A one-dimensional cluster A₂BC with contact forces

The real line holds two bosons A of mass 2, one particle B of mass 1 and one particle C of mass 1. H = Σpᵢ²/2mᵢ + Σgᵢⱼδ(xᵢ − xⱼ) over six pairs (ħ = 1), where g(AA) = −3, g(AB) = 0, g(AC) = −1 and g(BC) = −3. Is A₂BC stable, and where is the bottom E of its spectrum?

Decimal bounds, including those on the margin of stability, are rounded outwards (lower ones down, upper ones up). Percentages come from the printed bounds.

A pair of reduced mass μ has the cusp exp(−κ|x|), with κ = −μg: κ(AA) = 3 × 1 = 3, κ(AB) = 0 × 2/3 = 0, κ(AC) = 1 × 2/3 = 2/3 and κ(BC) = 3 × 1/2 = 3/2. So A₂ is bound at −½ × 3 × 3 = −9/2, AC is bound at −½ × 2/3 × 1 = −1/3 and BC is bound at −½ × 3/2 × 3 = −9/4.

Hall–Post: the internal kinetic energy is the sum of the pairs' relative ones with weights (mᵢ + mⱼ)/6, and each weight divides that pair's energy. That gives E ≥ −(9/2)/(2/3) − 2 × (1/3)/(1/2) − (9/4)/(1/3) = −89/6 ≥ −14.8334.

Barta: E is at least the least Hψ/ψ of any positive ψ. The product ψ of the six cusps cancels every δ, and decays in each gap at the rate a = Σκ of the pairs spanning it. With vᵢ = −∂ᵢ ln ψ/mᵢ, the six orderings up to reflection have
ordering | a | v | Hψ/ψ = −Σ½mv² | probability, rounded to sum to 1
AABC | 11/3, 4/3, 17/6 | −11/6, 7/6, −3/2, 17/6 | −121/36 − 49/36 − 9/8 − 289/72 = −355/36 | 0.2240
AACB | 11/3, 4/3, 3/2 | −11/6, 7/6, −1/6, 3/2 | −121/36 − 49/36 − 1/72 − 9/8 = −211/36 | 0.4231
ABAC | 11/3, 31/6, 17/6 | −11/6, −3/2, 7/6, 17/6 | −121/36 − 9/8 − 49/36 − 289/72 = −355/36 | 0.0578
ABCA | 11/3, 31/6, 11/3 | −11/6, −3/2, 3/2, 11/6 | −121/36 − 9/8 − 9/8 − 121/36 = −323/36 | 0.0446
ACAB | 11/3, 31/6, 3/2 | −11/6, −3/2, 11/6, 3/2 | −121/36 − 9/8 − 121/36 − 9/8 = −323/36 | 0.1092
BAAC | 3/2, 31/6, 17/6 | −3/2, −11/6, 7/6, 17/6 | −9/8 − 121/36 − 49/36 − 289/72 = −355/36 | 0.1413
The least value, in AABC, ABAC and BAAC, proves E ≥ −355/36 ≥ −9.8612. The probabilities go as 1/Πa, and averaging with their unrounded values gives E ≤ −1253/156 ≤ −8.0320.

The v need not be a gradient. Squaring ∂ᵢ + mᵢvᵢ proves E ≥ −max Σ½mv² whenever the separation speeds of two neighbours, before and after their exchange, add up to at least −2g: 6 for AA, 0 for AB, 2 for AC and 6 for BC. The optimum rounds to this, with v reversed and negated in mirror images.
ordering | v | Σ½mv²
AABC | −1.85, 1.15, −1.08, 2.48 | 8.4034
AACB | −2.13, 0.87, 0.04, 2.48 | 8.3698
ABAC | −1.74, −1.23, 1, 2.68 | 8.37525
ABCA | −1.73, −1.55, 1.45, 1.77 | 8.3783
ACAB | −1.92, −1.12, 1.71, 1.53 | 8.40815
BAAC | −1.28, −1.79, 1.21, 2.41 | 8.39145
In AABC, for instance, AA has 2 × 3 = 6, AB has −2.23 + 2.23 = 0 with ABAC and BC has 3.56 + 2.44 = 6 with AACB. Hence E ≥ −8.40815.

For an upper bound, let the rate in a gap depend freely on the two groups that it separates: a = 3.8 for A–ABC, 1.9 for B–A₂C, 2.7 for C–A₂B, 1.8 for A₂–BC and 5.2 for AB–AC.
ordering | probability | v | Σ½mv² | contacts Σga
AABC | 0.2382 | −1.9, 1, −0.9, 2.7 | 8.660 | −11.4 − 8.1 = −19.5
AACB | 0.3386 | −1.9, 1, −0.1, 1.9 | 6.420 | −11.4 − 1.8 − 5.7 = −18.9
ABAC | 0.0825 | −1.9, −1.4, 1.25, 2.7 | 9.798 | −2.7
ABCA | 0.0586 | −1.9, −1.4, 1.4, 1.9 | 9.180 | −15.6 − 3.8 = −19.4
ACAB | 0.1172 | −1.9, −1.4, 1.65, 1.9 | 9.118 | −3.8 − 5.2 = −9
BAAC | 0.1649 | −1.9, −1.65, 1.25, 2.7 | 9.735 | −15.6 − 2.7 = −18.3
The unrounded entries give E ≤ −8.2202, and sums of 3, 8 and 24 such functions, with identical particles told apart and then symmetrized, give −8.2509, −8.2766 and −8.2842 (1.4 s).

Against E ≤ −8.2842, relative gaps are 79% for Hall–Post, 19% for Barta and 1.3% for the unrounded v, whose bound is −8.3891 (20 ms). Uncertified, the optimum's multipliers (and the trial state) give probability 0.260 (0.306) to AACB, 0.261 (0.237) to AABC and 0.211 (0.191) to BAAC, the trial state's three likeliest orderings, while ⟨δ⟩ is 3.09 (3.08) for AA, 0.83 (0.93) for AB, 1.37 (1.31) for AC and 1.58 (1.56) for BC.

The same bound on the fragments gives thresholds of −27/4 for A₂ + BC, at least −5.7933 for B + A₂C, at least −4.5001 for C + A₂B, at least −2.7129 for A + ABC and −1/3 for AB + AC. So A₂BC is stable, by at least 1.5342 and at most 1.6391, against A₂ + BC.